A screened interlayer exciton

For layers 0.25 apart with screening length r₀ = 3, the attraction is modelled as v = ∫₀^∞ e^(−t) dt/√(r² + 0.0625 + 9t²). In excitonic units the relative motion in the continuum plane has H = −½∇² + V, with V = −v. Enclose E, the lowest level with angular momentum m = 0.

Bounds are rounded outwards (lower ones down, upper ones up), and coefficients so as to lower each tangent and raise the parabola. Gaps and percentages come from the printed numbers.

Near 0, v ≈ 0.8926, and far out v ≈ 1/r − 9.03125/r³. Since V ≥ −1/r, the Coulomb level with no nodes, n = 1/2, gives E ≥ −1²/(2·0.5²) = −2. V is convex in 1/r, so it lies above its tangent at r = 1, −0.2459 − 0.2407/r. Hence E ≥ −0.2459 − 0.2407²/(2·0.5²) ≥ −0.3618. V is concave in r², so it lies below the parabola −0.4104 + 0.0208r² that touches at r = 2.2. Its frequency is ω = √0.0416, so E ≤ −0.4104 + ω ≤ −0.2064.

The positive function ψ = (r + 1)^(0.72) exp(−0.72r) has
  Hψ/ψ = V − 0.2592 + 0.8784/(r + 1) + 0.1008/(r + 1)².
Interval arithmetic shows that this exceeds −0.286 everywhere, so by Barta's theorem E does too.
Some values, each from the unrounded v:
r | r·v | V | tangent | parabola | Hψ/ψ
0.06 | 0.0530 | −0.884 | −4.26 | −0.410 | −0.225
0.2 | 0.163 | −0.817 | −1.45 | −0.410 | −0.274
0.5 | 0.326 | −0.653 | −0.727 | −0.405 | −0.281
1 | 0.486 | −0.486 | −0.487 | −0.390 | −0.281
2 | 0.659 | −0.329 | −0.366 | −0.327 | −0.285
3 | 0.753 | −0.251 | −0.326 | −0.223 | −0.284
5 | 0.852 | −0.170 | −0.294 | 0.110 | −0.280
10 | 0.940 | −0.0940 | −0.270 | 1.67 | −0.273

Temple's E ≥ ⟨H⟩ − variance/(ρ − ⟨H⟩) needs a floor ρ under all but one level of m = 0. The tangent at r = 3.7, with n = 3/2, gives −0.054 − 0.5972²/(2·1.5²) ≥ −0.1333. That is used as ρ. The trial φ = (1 + 0.82r)exp(−0.82r) has Hφ = (0.6724 − 0.275684r)exp(−0.82r) + Vφ, so ⟨H⟩ ≈ 0.1121 − 0.3942 = −0.2821, the first term being kinetic, with variance 1.41e-4. Subtracting 1.41e-4/0.149 gives E ≥ −0.2831.

Lehmann's and Ritz's bounds from (1 + αr)exp(−αr), with a geometric sequence of α chosen afresh in each row. The moments (uncertified) are Ritz's, and the variance is that of the mixture with the highest Temple bound. Gaps are relative to the binding at the best upper bound.
functions | first α | ratio | ⟨r⟩ | ⟨v⟩ | variance | lower | upper | gap/binding | seconds, given the α
1 | 0.82 | – | 1.90 | 0.394 | 1.4e-4 | −0.28304 | −0.28208 | 0.0034 | 0.08
2 | 0.75 | 1.5 | 2.00 | 0.385 | 1.2e-5 | −0.282619 | −0.282540 | 2.8e-4 | 0.02
3 | 0.75 | 1.5 | 2.00 | 0.384 | 6.2e-6 | −0.282584 | −0.282543 | 1.5e-4 | 0.02
5 | 0.7 | 1.5 | 2.00 | 0.385 | 3.9e-6 | −0.282557 | −0.282538 | 6.7e-5 | 0.03
8 | 0.5 | 1.5 | 2.00 | 0.385 | 2.3e-8 | −0.28254476 | −0.28254464 | 4.2e-7 | 0.04

So −0.28254476 ≤ E ≤ −0.28254464. Half of the variance comes from r < 3.0 with one function, and from r < 8.6 with 8. Relative to the binding energy, the earlier lower bounds fall short of the best upper one by 608% (Coulomb), 28% (tangent) and 1.2% (Barta).

Some low levels:
m, level | tangent | parabola | lower | upper
0, 1 | −0.3618 | −0.2064 | −0.28255 | −0.28254
1, 1 | −0.1333 | −0.0915 | −0.12133 | −0.12132
0, 2 | −0.1333 | −0.0489 | −0.09246 | −0.09245
2, 1 | −0.066 | −0.0489 | −0.06305 | −0.06304
1, 2 | −0.066 | −0.0295 | −0.05568 | −0.05567
0, 3 | −0.066 | −0.01949 | −0.04583 | −0.04582
So 2p lies at least 0.0288 below 2s, with which 1/r makes it degenerate. The first two s levels' upper bounds give binding energies in the ratio 3.1, against 9 for 1/r.